Boundary terms in a cluster bound for the depleted Kondo model on the plaquette ladder at n = 1/4

Spin-½ electrons move on an infinite one-dimensional lattice with sites A, B, C and D in each cell. Each site i of kind A or D also has a localized spin ½, labelled i′. Each cell's bonds, with the far end's cell offset in brackets, are of three types:
  α (in plaquettes): A–B, C–D, with t = 1
  β (in plaquettes): A–C, B–D, with t = 1
  γ (between plaquettes): B–A(1), D–C(1), with t = 0.3
Each site has three bonds.

  H = −Σ_bonds t T_ij + Σ_sites J_K S_i·S_i′,

with T_ij = Σ_σ (c†_iσ c_jσ + h.c.), n_i = n_i↑ + n_i↓ and S_i the spin at i. Here J_K = 6 on A and D; J_K = 0 on B and C. There are n = 1/4 electrons per site, or 1 per cell, and e is the ground-state energy per site.

Take the cluster A0 B0 D0 A1, with sites numbered 1 to 4 in that order. Sites are named by position, so B1 is site B of cell 1. Which equalities between the means of equivalent operators raise its lower bound on e most, starting from equal weights?

Bounds are rounded outwards (lower ones down, upper ones up). Gaps and percentages come from the printed numbers.

Averaging a ground state over the lattice's symmetries keeps its energy and gives equivalent terms equal means. The equivalent sites are A ~ D and B ~ C. So if a cluster operator h has the same total coefficient, for each type of term, as one cell of H − μ Σ n_i, then 4e − μ = ⟨h⟩, which is at least the lowest level λ of h over all sectors of particle number and Sᶻ. Each bound has its own best μ, and a cluster's means refer to a mixture of the lowest states of h with the right density. The cluster has the bonds α 12, β 23, γ 24. Equal weights give
  h = −2(T_12 + T_23) − 0.6 T_24 + 4(S_1·S_1′ + S_3·S_3′ + S_4·S_4′) − μ[(2/3)(n_1 + n_3 + n_4) + 2 n_2],
and e ≥ −1.31058 at μ ≈ −4.81. The largest sector has 173 states. Some of the means that should agree are (uncertified)
  S_1·S_1′ −0.473, S_3·S_3′ −0.473, S_4·S_4′ −0.015;
  n_1 0.635, n_3 0.635, n_4 0.021.

Upper bounds come from trial states. Uncorrelated sites, filled at random so as to minimize just the on-site terms, have energy −1.125. A Fermi sea among frozen local spins (hardly any net spin) gives e ≤ −0.73220. Matrix-product states of bond dimension 16 and 40 give e ≤ −1.28134 and −1.28136, the last with Sᶻ = 1/2 per cell. A gap is the distance from a lower bound to −1.28136, relative to the energy −1.125 + 1.28136 = 0.15636 gained over the uncorrelated sites.

If operators F and G are equivalent in the lattice, a multiple of F − G may be added to h, and the best one forces ⟨F⟩ = ⟨G⟩. We write S_ij = ½ c†_i σ c_j + h.c. (σ being the Pauli matrices). For the five types of operator whose means disagree most, among simple ones on up to three orbitals, imposing just the most violated relation gives
  n_1 − n_4, with mean 0.614: e ≥ −1.29466;
  S_4·S_4′ − S_3·S_3′, with mean 0.458: e ≥ −1.29482;
  S_4′·S_34 − S_3′·S_34, with mean 0.023: e ≥ −1.31028;
  n_3 S_3′·S_4′ − n_4 S_3′·S_4′, with mean 0.007: e ≥ −1.31049;
  S_3′·S_4 − S_3·S_4′, with mean 0.006: e ≥ −1.31052.
Each step below makes such trials and keeps the best, reoptimizing all coefficients. An arrow is a translation, and ~ another symmetry.
step | F | G | their sites | ⟨F⟩, ⟨G⟩ before | both after | lower bound | its rise as a share of the starting gap
1 | n_1 | n_4 | A0 → A1 | 0.635, 0.021 | 0.332 | −1.29466 | 54%
2 | n_3 | n_4 | D0 ~ A1 | 0.641, 0.332 | 0.438 | −1.29072 | 13%
3 | n_3 S_3′·S_4′ | n_4 S_3′·S_4′ | D0 A1 ~ A1 D0 | 0.008, 0.003 | 0.006 | −1.29064 | 0.3%
4 | S_4′·S_34 | S_3′·S_34 | A1 D0 ~ D0 A1 | −0.099, −0.104 | −0.101 | −1.29063 | 0.03%

Steps 3 and 4 bring in operators that h did not contain. Rounded to three decimals, the final certificate, at μ = −4.877, adds to h
  0.121(n_1 − n_4) + 0.12(n_3 − n_4) + 0.134(n_3 S_3′·S_4′ − n_4 S_3′·S_4′) + 0.016(S_4′·S_34 − S_3′·S_34).
With 0, 1, 2, … electrons the lowest levels are about 0.00, −0.286, −0.285, −0.11, 5.07, 10.96, 17.13, 27.76, 39.02. The proved minimum gives e ≥ [−0.28553 − 4.877]/4 ≥ −1.29064. A separate certificate, not shown, has less rounded coefficients, and its own minimum over all particle numbers gives −1.29063.

Optimizing the weights of H's terms imposes 4 relations and gives −1.29005. Whole families (on any orbitals, primed or not), with d_i = n_i↑ n_i↓ and X_ij = Σ_σ (c†_iσ c_jσ + h.c.) n_i,−σ, add to that:
family | more relations | lower bound | share of that gap closed
+ n_k S_i·S_j | 6 | −1.28970 | 4.0%
+ S_k·S_ij | 2 | −1.28971 | 3.9%
+ d_i | 2 | −1.28989 | 1.8%
+ X_ij | 2 | −1.28995 | 1.2%
+ d_k S_i·S_j | 6 | −1.28999 | 0.7%
+ the families on up to two orbitals together | 8 | −1.28989 | 1.8%
+ the families on up to three orbitals together | 22 | −1.28939 | 7.6%
The single families' largest mismatches at the optimized weights are n_3 S_3′·S_4′ 0.007 against n_4 S_3′·S_4′ 0.005; S_4′·S_34 −0.090 against S_3′·S_34 −0.115; d_4 0.0004 against d_1 0.00003; X_43 0.010 against X_34 0.003; d_3 S_3′·S_4′ −0.00002 against d_4 S_3′·S_4′ −0.0002.
The families S_i·S_j and n_i d_j, with four relations in all, gain next to nothing alone and have no row. The last row took 0.3 s from a warm start, and the four chosen relations reach 94% of its gain over their starting point.

The gap 0.00803 of the best bound splits among the terms of H by the difference of their uncertified means:
term | coefficient per site | mean in the bound | in the best trial state | part of the gap
S_i·S_i′ on A and D | 3 | −0.32692 | −0.33192 | −0.0150
T_ij on α bonds | −0.5 | 0.29077 | 0.27357 | 0.0086
T_ij on β bonds | −0.5 | 0.28999 | 0.27774 | 0.0061
T_ij on γ bonds | −0.15 | 0.12173 | 0.06634 | 0.0083

Result: −1.28939 ≤ e ≤ −1.28136, a gap of 5.1%. The lower bound comes from adding the families on up to three orbitals together, by a separate certificate that is not shown.